Conditions for an energy difference from 2-RDM bounds: three C–N σ bonds of the molecule CN1CC12CC2 with its C1–N bond stretched to 2.90 Å

The molecule C₅H₉N (SMILES CN1CC12CC2, with its heavy atoms numbered from the left), with its C1–N bond stretched from 1.44 to 2.90 Å. Bond lengths in Å: N–C3 1.46; N–C4 1.42. We keep 6 electrons in 6 localized RHF/6-31G orbitals, and freeze the other 40. Filled in the mean field: 1 = σ(N–C4), 2 = σ(N–C3), 3 = σ(C1–N). Empty: 4 = σ*(C1–N), 5 = σ*(N–C3), 6 = σ*(N–C4).

H = Σ h_pq E_pq + ½ Σ (pq|rs)(E_pq E_rs − δ_qr E_ps), where E_pq = a_p†a_q + b_p†b_q, and a and b annihilate up and down electrons. Our bounds are for this finite model, defined by these rounded integrals, with h_pq = h_qp, (pq|rs) = (qp|rs) = (rs|pq) and all others zero. Repulsion integrals under 15 were replaced by their mean field. All energies are in millihartree.
h11 = −3181, h22 = −3094, h33 = −2152, h44 = −1963, h55 = −2185, h66 = −2182, h12 = −309, h13 = −10, h15 = −65, h16 = −364, h23 = −10, h25 = −397, h26 = −64, h34 = 672, h35 = −32, h36 = −35, h45 = 6, h46 = 8, h56 = −20
(11|11) = 717, (11|22) = 480, (11|33) = 373, (11|44) = 356, (11|55) = 469, (11|66) = 662, (22|22) = 689, (22|33) = 367, (22|44) = 351, (22|55) = 635, (22|66) = 474, (33|33) = 407, (33|44) = 413, (33|55) = 351, (33|66) = 360, (44|44) = 449, (44|55) = 340, (44|66) = 349, (55|55) = 634, (55|66) = 465, (66|66) = 663
(12|12) = 26, (13|13) = 22, (14|14) = 17, (15|15) = 19, (16|16) = 173, (23|23) = 20, (24|24) = 16, (25|25) = 171, (26|26) = 19, (34|34) = 183, (46|46) = 15, (56|56) = 18
(11|12) = 32, (11|15) = 31, (11|16) = 36, (11|25) = 104, (11|26) = 16, (11|34) = −167, (11|36) = 18, (11|45) = 16, (22|12) = 35, (22|15) = 17, (22|16) = 96, (22|25) = 45, (22|26) = 32, (22|34) = −164, (22|35) = 16, (22|46) = 16, (22|56) = 15, (33|16) = 77, (33|25) = 81, (33|34) = −46, (44|16) = 80, (44|25) = 84, (55|12) = 29, (55|16) = 94, (55|25) = 19, (55|26) = 26, (55|34) = −157, (55|46) = 15, (66|12) = 28, (66|15) = 27, (66|25) = 103, (66|34) = −161, (66|36) = 15, (66|45) = 15
(12|15) = 19, (12|26) = 18, (12|56) = 17, (13|14) = −18, (15|26) = 15, (15|56) = 16, (16|25) = 71, (16|34) = −62, (23|24) = −17, (25|34) = −63, (26|56) = 16

Let Δ be the energy of the lowest doublet with 5 electrons less that of the lowest singlet with 6, which is an ionization energy within these orbitals. The difference of two lower bounds only estimates Δ. A rigorous window takes each lower bound against the other state's upper bound, so its width is the sum of the two gaps. Which conditions narrow it? The variational 2-RDM (two-electron reduced density matrix) lower bound, or bootstrap, is a semidefinite program. Its unknowns are the one- and two-body moments (expectation values), and it minimizes ⟨H⟩ under conditions that the true state meets. The moments that it finds, the minimizer, need not be those of any state. They can be taken real, and averaged over spin rotations. For an open shell, averaging over rotations makes the program smaller but the bound weaker. We start with the sum rules ⟨N⟩ = 6, ⟨E_pq N⟩ = 6⟨E_pq⟩ and ⟨S²⟩ = 0 for the singlet, or ⟨N⟩ = 5, ⟨E_pq N⟩ = 5⟨E_pq⟩ and ⟨S²⟩ = ¾ for the doublet, and with ⟨O†O⟩ ≥ 0 for every O that removes two electrons (the P condition), adds two (Q) or moves one (G). At each step we try further conditions, going on to larger ones, up to a limit, if none gains much. We shortlist them by their results, and from that list keep for both states the cheapest that narrows the window at least nine tenths as much as the best. Where a cost differs between the states we give the larger.

For orbital 1, say, α1 = a1†a1, β1 = b1†b1, α1′ = 1 − α1, n1 = E11, m1 = 2 − n1, q1 = n1 − 1, S1 is its spin, and z1, s1 and d1 project on zero, single and double occupation. Numbers are computed in floating point unless they are called proved. Proved bounds are rounded outwards. Unproved energies and gains can be off by 1 in their last digit, as we round them so that they add up. Working uses the printed numbers, an expectation value given without working uses the unrounded moments, and a 0 may be a small number rounded.

The upper bounds come from trial states. Their main configurations are given as the number of electrons in each orbital, with their weights rounded down.
With 6 electrons, the lowest singlet eigenvector is at −10429.133, with 222000 80.0%, 220200 16.9%, 202020 0.73%, 022002 0.59%, 221100 0.50%, 112011 0.21%.
With 5 electrons, the lowest doublet eigenvector is at −10058.197, with 221000 94.3%, 220100 2.2%, 201020 0.74%, 021002 0.62%, 211010 0.58%, 121001 0.38%.
They put Δ at 370.936.

Step 1. P, Q and G leave gaps of 3.628 and 3.347. So the difference of the two lower bounds has an error of +0.281, and the window on Δ has width 6.975.

We look at the singlet. We show a few of the moments, rounded, in units of 10⁻⁴. We mostly pick ones that differ a lot from the trial state's, or that a test below depends on.
moment | meaning | trial state | minimizer
m1m3 | holes in σ(N–C4) times holes in σ(C1–N) | 89 | 264
m1n6 | holes in σ(N–C4) times electrons in σ*(N–C4) | 349 | 408
m2n6 | holes in σ(N–C3) times electrons in σ*(N–C4) | 42 | 106
m3n6 | holes in σ(C1–N) times electrons in σ*(N–C4) | 105 | 316
E41E13 | electrons from σ(N–C4) to σ*(C1–N) and from σ(C1–N) to σ(N–C4) | 6 | 90
E42E23 | electrons from σ(N–C3) to σ*(C1–N) and from σ(C1–N) to σ(N–C3) | 8 | 77
E52E43 | electrons from σ(N–C3) to σ*(N–C3) and from σ(C1–N) to σ*(C1–N) | 685 | 927
Against the trial state, the minimizer changes the terms of H that move no electrons by +5.25. Among the others, it saves most on moving two electrons from σ(N–C3) and σ(C1–N) to σ*(C1–N) and σ*(N–C3) (−3.04), then two electrons from σ(N–C4) and σ(C1–N) to σ*(C1–N) and σ*(N–C4) (−2.50), then a pair from σ(N–C4) to σ*(N–C4) (−1.94).

To find the numbered tests, we scan thousands of simple inequalities at the minimizer, and pick a few that it breaks, favouring short ones with a large estimated gain.

Erdahl's T2 condition is ⟨O†O + OO†⟩ ≥ 0 for any sum O of products of a creator followed by two annihilators. The three-body terms cancel.
(1) This tests the amplitude for moving an electron from σ(C1–N) to σ*(C1–N) with the T2 operators u = b1†a1a4, v = b2†a2a4 and w = b4†a3a4, writing (u,v) for ⟨u†v + vu†⟩.
(u,u) = ⟨α1β1′α4 + α1′β1α4′⟩ = ⟨½ m1 − z1 + ⅔ S1·S4⟩ = ½(235) − 92 + ⅔(−16) ≈ 14.8
(v,v) = ⟨α2β2′α4 + α2′β2α4′⟩ = ⟨½ m2 − z2 + ⅔ S2·S4⟩ = ½(272) − 112 + ⅔(−5) ≈ 20.7
(w,w) = ⟨α3α4β4′ + α3′α4′β4⟩ = ⟨½ n4 − d4 + ⅔ S3·S4⟩ = ½(3551) − 1730 + ⅔(−47) ≈ 14.2
(u,v) = ⟨−a1†b2†b1a2⟩ = ⟨⅔ S1·S2⟩ = ⅔(−12) = −8
(u,w) = ⟨−a1†b4†b1a3⟩ = ⟨⅙ E43m1 − ⅓ E41E13⟩ = ⅙(22) − ⅓(90) ≈ −26.3
(v,w) = ⟨−a2†b4†b2a3⟩ = ⟨⅙ E43m2 − ⅓ E42E23⟩ = ⅙(23) − ⅓(77) ≈ −21.8
For O = u + v + w, (O,O) = 14.8 + 20.7 + 14.2 + 2(−8) + 2(−26.3) + 2(−21.8) = −62.5, which is impossible. The trial state gives 33. Mixing in 62.5/95.5 ≈ 65% of the trial state would repair it, so alone it can close at most that much of the gap.

(2) An odd number of electrons in σ(N–C4), σ(N–C3) and σ*(N–C4) leaves a net spin. With Y = m1 + m2 − n6 − 1 and T = S1 + S2 + S6, Y + 2Tz is odd, so its square is at least 1, and averaging over rotations gives 3Y² + 4T² ≥ 3.
⟨Y²⟩ = ⟨1 − m1 − m2 + 3 n6 + 2 z1 + 2 z2 + 2 d6 + 2 m1m2 − 2 m1n6 − 2 m2n6⟩ = 10000 − 235 − 272 + 3(236) + 2(92) + 2(112) + 2(95) + 2(67) − 2(408) − 2(106) = 9905
⟨T²⟩ = ⟨¾ s1 + ¾ s2 + ¾ s6 + 2 S1·S2 + 2 S1·S6 + 2 S2·S6⟩ = ¾(50) + ¾(48) + ¾(46) + 2(−12) + 2(−26) + 2(4) = 40
⟨3Y² + 4T² − 3⟩ = 3(9905) + 4(40) − 30000 = −125, which is impossible. The trial state gives 99. So alone it can close at most 125/224 ≈ 56% of the gap.

We look at the doublet.
moment | meaning | trial state | minimizer
m1n6 | holes in σ(N–C4) times electrons in σ*(N–C4) | 359 | 428
m2n5 | holes in σ(N–C3) times electrons in σ*(N–C3) | 437 | 511
S2·S3 | spin correlation of σ(N–C3) and σ(C1–N) | 1 | 50
S3·S5 | spin correlation of σ(C1–N) and σ*(N–C3) | −1 | −43
E61² | a pair from σ(N–C4) to σ*(N–C4) | −1625 | −1775
Against the trial state, the minimizer changes the terms of H that move no electrons by +7.60. Among the others, it saves most on moving a pair from σ(N–C4) to σ*(N–C4) (−2.59), then a pair from σ(N–C3) to σ*(N–C3) (−2.58), then an electron from σ(N–C4) to σ(N–C3) (−2.27).

(3) An odd number of electrons in σ(N–C4), σ(N–C3), σ*(N–C3) and σ*(N–C4) leaves a net spin. With Y = m1 + m2 − n5 − n6 − 1 and T = S1 + S2 + S5 + S6, Y + 2Tz is odd, so 3Y² + 4T² ≥ 3.
⟨Y²⟩ = ⟨1 − m1 − m2 + 3 n5 + 3 n6 + 2 z1 + 2 z2 + 2 d5 + 2 d6 + 2 m1m2 − 2 m1n5 − 2 m1n6 − 2 m2n5 − 2 m2n6 + 2 n5n6⟩ = 9906
⟨T²⟩ = ⟨¾ s1 + ¾ s2 + ¾ s5 + ¾ s6 + 2 S1·S2 + 2 S1·S5 + 2 S1·S6 + 2 S2·S5 + 2 S2·S6 + 2 S5·S6⟩ = 33
⟨3Y² + 4T² − 3⟩ = 3(9906) + 4(33) − 30000 = −150, which is impossible. The trial state gives 16.4.

T1 is like T2, but for products of three annihilators. T2′ extends T2 by letting each of its two squares add its own single annihilators, on any of the same orbitals, to O. Braces limit O to some orbitals. Three sets in braces give the orbitals for each of O's three factors. Doublet or quartet limits O to that spin. We can ask that a few orbitals have a positive reduced density matrix, with only the electron numbers and spins that the other orbitals can complete. Its higher moments are new unknowns, shared with any other condition on those orbitals.
A condition's cost is its number of Lagrange multipliers: one for an equation or inequality, and r(r + 1)/2 for each spin block with r rows, which makes 2034 for P, Q and G. Its gain is the rise in the bound when we add it and solve again.
To search for good orbitals for a type of condition, we estimate the gains of many choices for one state, solve with up to three of the most promising, and list the best for that state. Other candidates may just take the orbitals of a numbered test. In all we solve with 17 conditions, and list 10.
condition | cost | singlet's gain | doublet's gain | error | width
(2) alone | 1 | 0.024 | 0.037 | +0.294 | 6.914
(1) alone | 1 | 0.225 | 0.000 | +0.056 | 6.750
(3) alone | 1 | 0.000 | 0.120 | +0.401 | 6.855
T2′ on {4,6} | 81 | 0.002 | 0.000 | +0.279 | 6.973
density matrix of {1,2,6} | 105 | 0.128 | 0.142 | +0.295 | 6.705
density matrix of {2,3,5} | 105 | 0.048 | 0.180 | +0.413 | 6.747
quartet T2 on {1,2,3,4,6}†{1,4}{3,4} | 120 | 0.251 | 0.000 | +0.030 | 6.724
T2 on {1,2,4}†{4}{1,2,3} | 216 | 0.311 | 0.000 | −0.030 | 6.664
density matrices of {1,3,4}, {3,4,5} and {3,4,6} | 315 | 0.554 | 0.233 | −0.040 | 6.188
T1 on {4,6}{1,3,4}{1,3,5,6} | 480 | 0.902 | 0.215 | −0.406 | 5.858
We keep T1 on {4,6}{1,3,4}{1,3,5,6}, and the gaps become 2.726 and 3.132. The window is narrower, but the two errors cancel less well than before.

Step 2. The doublet has the larger gap.
moment | meaning | trial state | minimizer
q3 | excess electrons in σ(C1–N) | −267 | −220
z2 | σ(N–C3) empty | 88 | 115
S2·S3 | spin correlation of σ(N–C3) and σ(C1–N) | 1 | 51
S3·S5 | spin correlation of σ(C1–N) and σ*(N–C3) | −1 | −45
E52² | a pair from σ(N–C3) to σ*(N–C3) | −1773 | −1923

The negative eigenvalues of the whole T1 matrix, over spin orbitals, add up to −559 in those units, with most weight on products of the orbitals 125 (14%), 235 (14%), 126 (11%) and 156 (9%). Those of T2 add up to −1939, led by 2†23 (5%), 3†25 (5%), 6†25 (4%) and 5†16 (4%).

(4) The spin of σ(C1–N) can couple to σ(N–C3) only while that holds one electron, and S2·S3 is −¾ in a singlet and ¼ in a triplet. So S2·S3 ≤ ¼ s2.
⟨¼ s2 − S2·S3⟩ = ¼(124) − 51 = −20, which is impossible. The trial state gives 28.3.

(5) X = q3 + n4, the electrons in σ(C1–N) and σ*(C1–N) less 1, takes integer values, so X² ≥ X.
⟨X⟩ = ⟨q3 + n4⟩ = −220 + 301 = 81
⟨X²⟩ = ⟨1 + n4 − s3 + 2 d4 + 2 q3n4⟩ = 10000 + 301 − 9713 + 2(20) + 2(−281) = 66
⟨½X(X − 1)⟩ = ½(66) − ½(81) = −7.5, which is impossible. The trial state gives 14.5. So alone it can close at most 7.5/22 ≈ 34% of the gap.

We solve with 29 conditions, and list 11. From a long list like this one we also drop some at random, but never the best of all for that state.
condition | cost | singlet's gain | doublet's gain | error | width
(5) alone | 1 | 0.000 | 0.013 | −0.393 | 5.845
(5) for every choice of orbitals | 15 | 0.000 | 0.013 | −0.393 | 5.845
density matrix of {2,3} | 15 | 0.000 | 0.037 | −0.369 | 5.821
(4) for every choice of orbitals | 30 | 0.000 | 0.034 | −0.372 | 5.824
T2′ on {2,3} | 81 | 0.000 | 0.004 | −0.402 | 5.854
quartet T2 on {1,2,3,5,6}†{1,6}{2,6} | 120 | 0.153 | 0.395 | −0.164 | 5.310
T2 on {2,3,4}†{2}{2,4,5} | 141 | 0.058 | 0.090 | −0.374 | 5.710
quartet T2 on {1,2,4,5,6}†{1,5,6}{2,5,6} | 465 | 0.634 | 0.513 | −0.527 | 4.711
density matrix of {1,2,5,6} | 860 | 1.130 | 1.061 | −0.475 | 3.667
T1 on {1,2,3,5,6} | 875 | 0.775 | 1.131 | −0.050 | 3.952
T2′ on {1,3,5,6}†{1,2}{5,6} | 1039 | 0.398 | 0.801 | −0.003 | 4.659
We keep the density matrix of {1,2,5,6}, and the gaps become 1.596 and 2.071. The window is narrower, but the two errors cancel less well than before.

Step 3. The doublet has the larger gap.
moment | meaning | trial state | minimizer
m2n5 | holes in σ(N–C3) times electrons in σ*(N–C3) | 437 | 483
S2·S3 | spin correlation of σ(N–C3) and σ(C1–N) | 1 | 52
S3·S5 | spin correlation of σ(C1–N) and σ*(N–C3) | −1 | −43
E21 | an electron from σ(N–C4) to σ(N–C3) | 79 | 101
E52² | a pair from σ(N–C3) to σ*(N–C3) | −1773 | −1852

(6) This tests the amplitude for moving an electron from σ(N–C3) to σ(C1–N) with the T2′ operators u = E32a5, v = E35a5 and w = β5′a5.
(u,u) = ⟨½ m2 + ½ n5 + ½ m2q3 − ½ m2n5 − ½ q3n5 − 2 S2·S3⟩ = −24, which is already impossible
(v,v) = ⟨½ + ½ q3 − ½ n5 + d5 − ½ q3n5⟩ = 4840
(w,w) = ⟨α5β5′ + α5′β5′⟩ = ⟨1 − ½ n5⟩ = 9848
(u,v) = ⟨½ E52n5 + ½ E32E53⟩ = −231
(u,w) = ⟨E32 − ½ E32n5⟩ = 329
(v,w) = ⟨½ E53n5⟩ = 7
For O = 20u + v − w, (O,O) = 400(−24) + 4840 + 9848 + 40(−231) − 40(329) − 2(7) = −17326, which is impossible. The trial state gives 25806.

We solve with 10 conditions, and list 7.
condition | cost | singlet's gain | doublet's gain | error | width
(6) with any coefficients | 6 | 0.000 | 0.065 | −0.410 | 3.602
(6) for every choice of orbitals | 120 | 0.000 | 0.058 | −0.417 | 3.609
density matrices of {1,2,3}, {2,3,4}, {2,3,5} and {3,4,5} | 420 | 0.135 | 0.215 | −0.395 | 3.317
density matrices of {1,2,3}, {2,3,4}, {2,3,5} and {2,3,6} | 420 | 0.122 | 0.209 | −0.388 | 3.336
T2′ on {2,3,5} | 606 | 0.015 | 0.123 | −0.367 | 3.529
quartet T2 on {1,2,3,4,5,6}†{1,5,6}{2,5,6} | 666 | 0.057 | 0.361 | −0.171 | 3.249
T1 on {2,6}{2,4,5,6}{1,3,4,5,6} | 1008 | 0.233 | 0.689 | −0.019 | 2.745
We keep T1 on {2,6}{2,4,5,6}{1,3,4,5,6}, and the gaps become 1.363 and 1.382.

Step 4. The doublet has the larger gap.
moment | meaning | trial state | minimizer
S1·S3 | spin correlation of σ(N–C4) and σ(C1–N) | 1 | 13
S2·S3 | spin correlation of σ(N–C3) and σ(C1–N) | 1 | 20
S3·S5 | spin correlation of σ(C1–N) and σ*(N–C3) | −1 | −16
E41E63 | electrons from σ(N–C4) to σ*(C1–N) and from σ(C1–N) to σ*(N–C4) | −344 | −465
E42E53 | electrons from σ(N–C3) to σ*(C1–N) and from σ(C1–N) to σ*(N–C3) | −364 | −437

We solve with 16 conditions, and list 7.
condition | cost | singlet's gain | doublet's gain | error | width
T2 on {2,3,5}†{2,3}{2,3,5} | 345 | 0.000 | 0.006 | −0.013 | 2.739
T1 on {1,5}{3,4}{1,2,5,6} | 355 | 0.031 | 0.058 | +0.008 | 2.656
T2′ on {2,3,4} | 606 | 0.016 | 0.000 | −0.035 | 2.729
T2′ on {2,3,5} | 606 | 0.000 | 0.008 | −0.011 | 2.737
density matrix of {2,3,4,5} | 860 | 0.327 | 0.247 | −0.099 | 2.171
all of T1 | 2695 | 0.439 | 0.516 | +0.058 | 1.790
T2′ on {2,3,4,5} | 2928 | 0.222 | 0.118 | −0.123 | 2.405
We keep all of T1, and the gaps become 0.924 and 0.866. The window is narrower, but the two errors cancel less well than before.

Step 5. The singlet has the larger gap.
moment | meaning | trial state | minimizer
m2m3 | holes in σ(N–C3) times holes in σ(C1–N) | 103 | 32
m2n4 | holes in σ(N–C3) times electrons in σ*(C1–N) | 105 | 34
n4n5 | electrons in σ*(C1–N) times electrons in σ*(N–C3) | 113 | 41
E52E43 | electrons from σ(N–C3) to σ*(N–C3) and from σ(C1–N) to σ*(C1–N) | 685 | 802
E61E43 | electrons from σ(N–C4) to σ*(N–C4) and from σ(C1–N) to σ*(C1–N) | 632 | 739

We solve with 12 conditions, and list 5.
condition | cost | singlet's gain | doublet's gain | error | width
quartet T2 on {1,2,3,4,5,6}†{1,3,4}{2,3,4} | 666 | 0.009 | 0.000 | +0.049 | 1.781
quartet T2 on {1,2,4,5,6}†{1,3,4,5,6}{2,3,4,5,6} | 2850 | 0.027 | 0.122 | +0.153 | 1.641
T2′ on {2,3,4,5} | 2928 | 0.052 | 0.000 | +0.006 | 1.738
T2 on {2,3,4,5,6}†{3,4,5}{3,4,6} | 2950 | 0.081 | 0.000 | −0.023 | 1.709
T2 on {1,2,3,4,5}†{3,4}{1,2,3,4,5,6} | 6085 | 0.507 | 0.020 | −0.429 | 1.263
We keep T2 on {1,2,3,4,5}†{3,4}{1,2,3,4,5,6}, and the gaps become 0.417 and 0.846. The window is narrower, but the two errors cancel less well than before.

In one more step we find no promising test that differs much from the earlier ones. We solve with 6 conditions, but the one that we would keep narrows the window by only 12%. We stop without it.

For comparison, P, Q and G would leave 1.132 and 1.267 with all of T1 at a cost of 2695, or 0.125 and 0.121 with all of T2′ at a cost of 30201.

For the member of the multiplet with Sz = S, which S₊ annihilates, instead of the average over rotations, P, Q and G alone would cost 5772 and leave an energy gap of 2.024 for the doublet.

For the conditions that we kept, the Lagrange multipliers write H as a constant plus terms with nonnegative expectation values (a sum-of-squares certificate, too long to print). Rounding them and the trial states, checking in exact arithmetic and rounding the result outwards proves −10429.551 ≤ E(singlet) ≤ −10429.133 and −10059.044 ≤ E(doublet) ≤ −10058.196.
So 370.089 ≤ Δ ≤ 371.355.